Where are the electrons of U⁶⁴⁺?

U⁶⁴⁺ (nickel-like uranium) has 28 electrons and a fixed nucleus, with H = Σᵢ(−½∇ᵢ² − 92/rᵢ) + W (continuum, nonrelativistic, atomic units), where W sums 1/rᵢⱼ over 378 pairs. Let n count the electrons within R of the nucleus. Bound ⟨n⟩ in an exact ground state, of energy E, for R = 0.022, 0.077, 0.11 and 0.25 bohr.

Bounds are rounded outwards (lower ones down, upper ones up). The gap and percentages come from the printed numbers.

The Hartree–Fock determinant [Ar] 3d¹⁰ ¹S gives E ≤ −22105. So for any number t, a lower bound L on H + tn gives, in the ground state, t⟨n⟩ ≥ L − E ≥ L + 22105. Smearing the 28 electrons to Gaussians of width s lowers their repulsion, and their difference from a screening charge (charges q shaped like exp(−r²/a²)) has a positive Coulomb energy. Dropping that square gives Onsager's inequality W ≥ Σᵢu(rᵢ) − D, with u(r) = maxₛ[Σq erf(r/√(a² + s²))/r − 1/(√(2π)s)] and D = ΣΣqq′/√(π(a² + a′²)). That leaves independent electrons, whose lowest levels we add up. At t = 0, (q, a) = (2, 0.017), (6.6, 0.05), (19.2, 0.13) gives D ≤ 3211.83 (the unrounded sum of self-energies near 93.9, 348, 1131 and cross terms near 282, 330, 1027). At a few radii, with one term for each Gaussian and the smeared electron's self-energy last, adding the terms as rounded:

r | best s | u(r) | screened charge 92 − ru
0.01 | 0.011 | 103 + 144 + 166 − 36 = 377 | 88.2
0.02 | 0.014 | 80 + 137 + 164 − 28 = 353 | 84.9
0.05 | 0.023 | 39.5 + 105.8 + 156.6 − 17.3 = 284.6 | 77.8
0.1 | 0.038 | 20.0 + 64.4 + 135.1 − 10.5 = 209.0 | 71.1
0.2 | 0.071 | 10.0 + 33.0 + 90.6 − 5.6 = 128.0 | 66.4

Lower bounds on the filled levels of −½∇² − 92/r + u are 1s² −3871.48, 2s² −797.32, 2p⁶ −778.86, 3s² −302.58, 3p⁶ −293.77, 3d¹⁰ −277.37, so E ≥ −19152.24 − 3211.83 ≥ −22365. That gap, 260 or 1.2% of the upper bound's size, gets divided by t, so t can't be small, while a large t distorts the atom.

The term tn is a barrier of radius R for t > 0, which bounds the count from below, and a well for t < 0, which bounds it from above. The screening is refitted each time. The table has the best t tried from a round series, and, if that gives information, a smaller and a larger one.

R | t | L | count
0.022 | 700 | −21014 | ≥ 1.5
0.022 | 1500 | −19606 | ≥ 1.6
0.022 | 3000 | −17404 | ≥ 1.5
0.022 | −700 | −23835 | ≤ 2.5
0.022 | −1500 | −25686 | ≤ 2.4
0.022 | −3000 | −29826 | ≤ 2.6
0.077 | 150 | −20915 | ≥ 7.9
0.077 | 300 | −19588 | ≥ 8.3
0.077 | 700 | −16795 | ≥ 7.5
0.077 | −150 | −23949 | ≤ 12.3
0.077 | −300 | −25694 | ≤ 12.0
0.077 | −700 | −31295 | ≤ 13.2
0.11 | 100 | −20995 | ≥ 11.1
0.11 | 200 | −19760 | ≥ 11.7
0.11 | 500 | −16538 | ≥ 11.1
0.11 | −70 | −23424 | ≤ 18.9
0.11 | −150 | −24739 | ≤ 17.6
0.11 | −300 | −27492 | ≤ 18.0
0.25 | 70 | −20486 | ≥ 23.1
0.25 | 150 | −18502 | ≥ 24.0
0.25 | 300 | −16214 | ≥ 19.6
0.25 | −1000 | −50181 | ≤ 28.1 (no information)

For the barrier of height 1500 and radius 0.022, (q, a) = (1.8, 0.019), (7.9, 0.056), (18.3, 0.14) gives D ≤ 3083.23 and, per electron, the lower bounds 1s² −2826.50, 2p⁶ −731.69, 2s² −716.71, 3s² −283.98, 3p⁶ −281.07, 3d¹⁰ −279.09, so H + tn ≥ −16521.84 − 3083.23 ≥ −19606. Hence ⟨n⟩ ≥ (−19606 + 22105)/1500 ≥ 1.6.

For the well of depth 1500 and radius 0.022, (q, a) = (2.2, 0.016), (6.7, 0.045), (19.1, 0.13) gives D ≤ 3398.07 and, per electron, the lower bounds 1s² −5048.51, 2p⁶ −868.29, 2s² −852.63, 3p⁶ −315.63, 3s² −314.72, 3d¹⁰ −275.19, so H + tn ≥ −22287.14 − 3398.07 ≥ −25686. Hence ⟨n⟩ ≤ (−25686 + 22105)/(−1500) ≤ 2.4.

Taking the best rows, and that the count lies between 0 and 28:

R | subshells with ⟨r⟩ < R | determinant's count | certified count | enclosed charge 92 − ⟨n⟩
0.022 | 1s | 2.0 | 1.6 to 2.4 | 89.6 to 90.4
0.077 | 1s 2s 2p | 10.0 | 8.3 to 12.0 | 80.0 to 83.7
0.11 | 1s 2s 2p | 14.3 | 11.7 to 17.6 | 74.4 to 80.3
0.25 | 1s 2s 2p 3s 3p 3d | 27.1 | 24.0 to 28.0 | 64.0 to 68.0

The intervals span 40%, 37%, 41% and 15% of the determinant's counts. On average at most 4.0 electrons lie beyond 0.25 bohr.